Consistent marginals for the spin-(½, 3/2, 3/2) Heisenberg bond-alternating diamond chain

Each cell n ∈ ℤ has spins aₙ, bₙ and cₙ of lengths ½, 3/2 and 3/2 (ħ = 1), and

H = Σₙ [aₙ·bₙ + aₙ·cₙ + 0.5 (bₙ·aₙ₊₁ + cₙ·aₙ₊₁) + 0.25 bₙ·cₙ].

Bound the ground-state energy per cell, e, by requiring a cluster's density matrix to look translation invariant.

Gaps and percentages come from the printed, rounded numbers, unless stated otherwise.

On the consecutive sites a₁, b₁, c₁, a₂, b₂, c₂ (written a₁…c₂), sharing each term equally among its copies gives

K = (1/2) (a₁·b₁ + a₂·b₂ + a₁·c₁ + a₂·c₂ + b₁·a₂ + c₁·a₂) + (1/8) (b₁·c₁ + b₂·c₂),

whose translates add up to H. The lowest sectors of K begin at −2.188 for total spin 2 (41 multiplets), −2.305 for 3 (37) and −2.300 for 4 (25). So e ≥ −2.305 (bounds are verified and rounded outwards). Averaged over translations, the true state has the same reduced density matrix (marginal) on a₁b₁c₁ and a₂b₂c₂, and minimizing ⟨K⟩ under that condition raises the bound to −2.106. To see what matters, each row below requires one more operator to have the same mean on all its copies in the cluster. Each was picked for its gain and simplicity, from up to 13 tried at that step.

operator | copies' means in the previous optimal density matrix | e ≥ | part of the full gain so far | lost if only this row is dropped (from unrounded values)
bₙ·cₙ | 2.25, −2.75 | −2.172 | 67% | 9%
aₙ·bₙ | −1.00, −0.87 | −2.166 | 70% | 30%
aₙ·cₙ | −1.02, −0.79 | −2.106 | 100% | 30%

The multipliers of these conditions add terms that cancel between translates. Rounded, they give the certificate

K′ = 0.06 a₁·b₁ + 0.94 a₂·b₂ + 0.06 a₁·c₁ + 0.94 a₂·c₂ + 0.5 b₁·a₂ + 0.5 c₁·a₂ + 0.09 b₁·c₁ + 0.16 b₂·c₂.

The lowest sectors of K′ begin at −2.105 for total spin 3, −2.111 for 4 and −2.105 for 5. So e ≥ −2.111. The last row's −2.106 uses the multipliers before rounding, in a separate certificate.

Matrix-product states of bond dimension χ give e ≤ −2.058 (χ = 2) and −2.0943 (χ = 4 to 32). The best product state found has −1.6875, so the correlation energy is about 0.4068. The table's three lower bounds impose no condition, equal means for the terms of H, and equal marginals. The gap from the third to −2.0943 is given relative to the correlation energy.

best cluster tried of each length | states | no condition | terms of H | marginals | gap | time
a₁…a₂ | 64 | −2.4375 | −2.4375 | −2.4375 | 84% | 0.4 s
b₁…c₂ | 512 | −2.279 | −2.109 | −2.109 | 3.6% | 0.3 s
a₁…c₂ | 1024 | −2.305 | −2.106 | −2.106 | 2.9% | 0.4 s
a₁…a₃ | 2048 | −2.261 | −2.106 | −2.1026 | 2.0% | 0.7 s
c₁…a₄ | 8192 | −2.260 | −2.106 | −2.1024 | 2.0% | 8 s

Hence −2.1024 ≤ e ≤ −2.0943. The lower bound comes from the marginals on c₁…a₄, by a separate certificate that is not printed. On c₁…a₄, operators outside H close 31% of the gap left at −2.106.

uncertified mean | optimum on 6 spins | on 8 | trial state
aₙ·bₙ | −0.696 | −0.933 | −0.946
aₙ·cₙ | −0.696 | −0.933 | −0.946
bₙ·aₙ₊₁ | −0.525 | −0.769 | −0.765
cₙ·aₙ₊₁ | −0.525 | −0.766 | −0.765
bₙ·cₙ | −0.750 | 2.124 | 2.250

With coefficient g on O = bₙ·cₙ, equal marginals within c₁…a₄ and freshly optimized trial states with χ ≤ 16 give:

g | e ≥ | e ≤ | product state | gap | ⟨O⟩ at the optimum | in the trial state
0.125 | −2.3790 | −2.3756 | −1.9688 | 0.84% | 2.239 | 2.250
0.25 | −2.1024 | −2.0943 | −1.6875 | 2.0% | 2.124 | 2.250
0.375 | −2.1917 | −2.1846 | −1.5938 | 1.2% | −1.212 | −0.750
0.5 | −2.535 | −2.522 | −1.688 | 1.6% | −2.751 | −2.750
0.75 | −3.223 | −3.209 | −2.062 | 1.2% | −2.757 | −2.750